An organic radical with 6 nuclei, in a field

An electron spin 1/2 has H = 20 Sᶻ + Σ A S·I (model values, MHz) with 1 × ³¹P (I = 1/2, A = 24), 1 × ¹H (I = 1/2, A = 20) and 4 × ¹H (I = 1/2, A = 6). Bound the lowest energy E at M = Sᶻ + Σ Iᶻ = −3/2, 1/2 and 3/2.

Bounds are rounded outwards (lower ones down, upper ones up), and the pieces' minima and the coefficients in Hψ/ψ are rounded down. Gains and percentages come from the printed bounds.

A star of bonds has no sign problem, so by Perron–Frobenius each group's total spin K is maximal in the lowest state, K = (1/2, 1/2, 2). Give each a piece A S·K + βSᶻ − μm, with m = Sᶻ + Kᶻ. These sum to H − μM if Σβ = 20 + 2μ, and then E ≥ μM + the sum of their minima. Their lower Breit–Rabi levels are −A/4 − μm − ½√(A²(K+½)² + 2Aβm + β²), or AK/2 ± β/2 − μm in the stretched states m = ±(K+½). With μ = 0, β = (11, 9, 0) gives E ≥ −19.201 − 15.966 − 9.000 = −44.167 at every M.

Barta's bound is E ≥ min Hψ/ψ for any ψ > 0, with the off-diagonal elements made negative. View a group as 2K qubits with n up, and take ψ = Π zⁿ. To the diagonal energy, flip-flops add −Σ|A|z(2K − n)/2 with the electron up, and −Σ|A|n/(2z) with it down.

M = −3/2. The basis state Sᶻ = −1/2, Kᶻ = (1/2, 1/2, −2) gives E ≤ −(20 + 24×1/2 + 20×1/2 − 6×2)/2 = −15. With μ = −6 the minima are:
  A = 24, β = −1, at m = 0: −6 − ½√(24² + 1²) ≥ −18.011
  A = 20, β = 0, at m = 0: −5 − ½√(20² + 0²) ≥ −15.000
  A = 6, β = 9, at m = −3/2: −1.5 − 9 − ½√(15² − 162 + 9²) ≥ −16.500
So E ≥ −18.011 − 15.000 − 16.500 + 9 = −40.511. With z = (1.25, 1.21, 0.196), Hψ/ψ is at least:
  electron up, Σn = 1: −36.452 + 27n₁ + 22.1n₂ + 3.588n₃, least at (0, 0, 1): −32.864
  electron down, Σn = 2: 7 − 21.6n₁ − 18.265n₂ − 18.307n₃, least at (1, 0, 1): −32.907
So E ≥ −32.907 by Barta. Diagonalizing 7 states certifies [−25.4885, −25.4884], with ⟨Kᶻ⟩ ≈ (0.15, 0.15, −1.63).

M = 1/2. The basis state Sᶻ = −1/2, Kᶻ = (1/2, 1/2, 0) gives E ≤ −(20 + 24×1/2 + 20×1/2)/2 = −21. With μ = −1 the minima are:
  A = 24, β = 7, at m = 0: −6 − ½√(24² + 7²) ≥ −18.500
  A = 20, β = 6, at m = 0: −5 − ½√(20² + 6²) ≥ −15.441
  A = 6, β = 5, at m = −1/2: −1.5 − 0.5 − ½√(15² − 30 + 5²) ≥ −9.417
So E ≥ −18.500 − 15.441 − 9.417 − 0.5 = −43.858. With z = (1.5, 1.5, 2.2), Hψ/ψ is at least:
  electron up, Σn = 3: −66.4 + 30n₁ + 25n₂ + 9.6n₃, least at (0, 0, 3): −37.6
  electron down, Σn = 4: 7 − 20n₁ − 16.667n₂ − 4.364n₃, least at (1, 1, 2): −38.395
So E ≥ −38.395 by Barta. Diagonalizing 8 states certifies [−29.532, −29.531], with ⟨Kᶻ⟩ ≈ (0.32, 0.34, 0.14).

M = 3/2. The basis state Sᶻ = −1/2, Kᶻ = (1/2, 1/2, 1) gives E ≤ −(20 + 24×1/2 + 20×1/2 + 6×1)/2 = −24. With μ = 0 the minima are:
  A = 24, β = 11, at m = 0: −6 − ½√(24² + 11²) ≥ −19.201
  A = 20, β = 9, at m = 0: −5 − ½√(20² + 9²) ≥ −15.966
  A = 6, β = 0, at m = −3/2: −1.5 − ½√(15² + 0²) ≥ −9.000
So E ≥ −19.201 − 15.966 − 9.000 = −44.167. With z = (1.8, 2, 8.9), Hψ/ψ is at least:
  electron up, Σn = 4: −155.4 + 33.6n₁ + 30n₂ + 29.7n₃, least at (0, 0, 4): −36.6
  electron down, Σn = 5: 7 − 18.667n₁ − 15n₂ − 3.338n₃, least at (1, 1, 3): −36.681
So E ≥ −36.681 by Barta. Diagonalizing 7 states certifies [−31.1725, −31.1724], with ⟨Kᶻ⟩ ≈ (0.39, 0.41, 1.06).

Each bound's distance from the upper end of E's enclosure, relative to that end's gain below the basis state. The last two bounds optimize a log ψ that is quadratic in the n's:
M | gain | pieces | Barta | quadratic, lower | quadratic, upper
−3/2 | 10.4884 | 143% | 71% | −25.4885 (<0.01%) | −25.4884 (<0.01%)
1/2 | 8.531 | 168% | 104% | −30.12 (6.9%) | −29.517 (0.16%)
3/2 | 7.1724 | 181% | 77% | −31.1725 (<0.01%) | −31.1724 (<0.01%)